A moment hierarchy for Ni₂₀Fe₅ as an elongated pentagonal cupola

Sites 1…20 are Ni²⁺ (s = 1); sites 21…25 are Fe³⁺ (s = 5/2). H = Σ J Sᵢ·Sⱼ over 45 bonds (model values, cm⁻¹):
J = 20 on the path 1–2–…–10, the path 21–22–…–25, 1–10, 1–11, 1–21, 2–12, 2–21, 3–13, 3–22, 4–14, 4–22, 5–15, 5–23, 6–16, 6–23, 7–17, 7–24, 8–18, 8–24, 9–19, 9–25, 10–20, 10–25, 21–25
J = −8 on 11–12, 11–20, 12–13, 13–14, 14–15, 15–16, 16–17, 17–18, 18–19, 19–20
It has 2.7×10¹³ states and 10 site symmetries. Enclose its ground-state energy E₀.

Bounds are rounded outwards (lower ones down, upper ones up). Gaps and percentages come from the printed bounds.

Luttinger–Tisza. As a matrix, J + diag(μ) ⪰ 0 for μ = 61.3 on {1…10}, 21.4 on {11…20} and 51.2 on {21…25}. Then H + ½Σ μSᵢ² is a sum of squares, and E₀ ≥ −½Σ μ s(s+1) = −½(10×61.3×2 + 10×21.4×2 + 5×51.2×8.75) ≥ −1947.0. With s² instead, unentangled states have ⟨H⟩ ≥ −1213.5.

Or split H into solvable pieces and their symmetry images, and add up the minima. S(A) sums the spins on the sites A:
  10 S₁·S(2,10,11,21) ≥ −10×1×(11/2 + 1) = −65 [10 images]
  10 S₂₁·S(1,2,22,25) ≥ −10×(5/2)×(7 + 1) = −200 [5 images]
  10 S₁·S₁₁ ≥ −10×1×(1 + 1) = −20; likewise S₂·S₁₂, S₃·S₁₃, S₄·S₁₄, S₅·S₁₅, S₆·S₁₆, S₇·S₁₇, S₈·S₁₈, S₉·S₁₉ and S₁₀·S₂₀
  −8 S₁₁·S₁₂ ≥ −8×1×1 = −8; likewise S₁₃·S₁₄, S₁₅·S₁₆, S₁₇·S₁₈ and S₁₉·S₂₀
  −8 S₁₁·S₂₀ ≥ −8×1×1 = −8; likewise S₁₂·S₁₃, S₁₄·S₁₅, S₁₆·S₁₇ and S₁₈·S₁₉
Pairs in several pieces get their full J: 2×10 = 20 on 1–2, 1–10, 1–11, 1–21, 21–22 (and pairs equivalent by symmetry). So E₀ ≥ −10×65 − 5×200 − 10×20 − 5×8 − 5×8 = −1930. Luttinger–Tisza's optimum would make 10 S₂₁·S(1,2,22,25) ≈ −224, below its minimum.

Matrix-product states of spin 1/2 keeping 10, 30, 100 and 300 multiplets (72 s) certify E₀ ≤ −1390.1, −1415.0, −1420.7 and −1422.0. From below, minimize ⟨H⟩ over moments that obey ⟨O†O⟩ ≥ 0 for O in a growing span of operators, and two commutator conditions that any ground state meets. Quadratics are Sᵢ·Sⱼ, Sᵢ×Sⱼ and the symmetric traceless tensors SᵢᵃSⱼᵇ (also with i = j). Gaps are relative to the best trial energy, −1422.0:
  the identity and the 25 spins, which is Luttinger–Tisza with the best μ (36 moments, <0.1 s): E₀ ≥ −1946.1, gap 37%
  + quadratics on the 45 bonds (483 moments, 0.6 s): E₀ ≥ −1469.6, gap 3.3%
  + quadratics on 120 pairs within distance 2 (2033 moments, 10 s): E₀ ≥ −1455.5, gap 2.4%
  + ⟨[H, Sᵢ·Sⱼ×Sₖ]⟩ = 0 on connected sites (2033 moments, 11 s): E₀ ≥ −1455.4, gap 2.3%
  + ⟨[O†, [H, O]]⟩ ≥ 0 on bonds (2033 moments, 9 s): no gain at this precision
So −58.22 ≤ E₀/25 ≤ −56.88. Entanglement gains at least −1213.5 + 1422 = 208.5 cm⁻¹, and the enclosure's width, 33.4, is 16% of that.

The quadratics gain 490.6 in reaching −1455.5. That bound falls to −1505.3 (10% of the gain lost) without Sᵢ·Sⱼ, falls to −1762.7 (63% of the gain lost) without Sᵢ×Sⱼ and barely changes without the tensors.

Uncertified mean ⟨Sᵢ·Sⱼ⟩ in the last relaxation (trial state in brackets), for 70 of the 300 pairs:
  distance 1: 0.65 (0.74) on 5 pairs like 1–2, −1.05 (−1.04) on 5 pairs like 1–10, −1.37 (−1.41) on 10 pairs like 1–11, −2.64 (−2.65) on 10 pairs like 1–21, 0.77 (0.80) on 5 pairs like 11–12, −0.12 (−0.57) on 5 pairs like 11–20, −5.88 (−5.70) on 5 pairs like 21–22
  distance 2: −0.54 (−0.60) on 10 pairs like 1–3
  distance 3: −0.50 (−0.48) on 5 pairs like 1–4
  distance 4: 0.24 (0.23) on 10 pairs like 1–5
The pieces' gap of 36% arises as the trial state's unrounded correlations give 10 S₁·S(2,10,11,21) ≈ −44 against −65, 10 S₂₁·S(1,2,22,25) ≈ −167 against −200, 10 S₁·S₁₁ ≈ −14.1 against −20, −8 S₁₁·S₁₂ ≈ −6.4 against −8 and −8 S₁₁·S₂₀ ≈ 5 against −8.

With ⟨H⟩ at most the trial energy, quadratics and commutators certify that in any ground state ⟨Sᵢ·Sⱼ⟩, averaged over the 5 pairs like 11–12, is in [−0.11, 0.99], which leaves its sign open. Likewise S(S+1) ≤ 95, so the total spin is at most 17/2.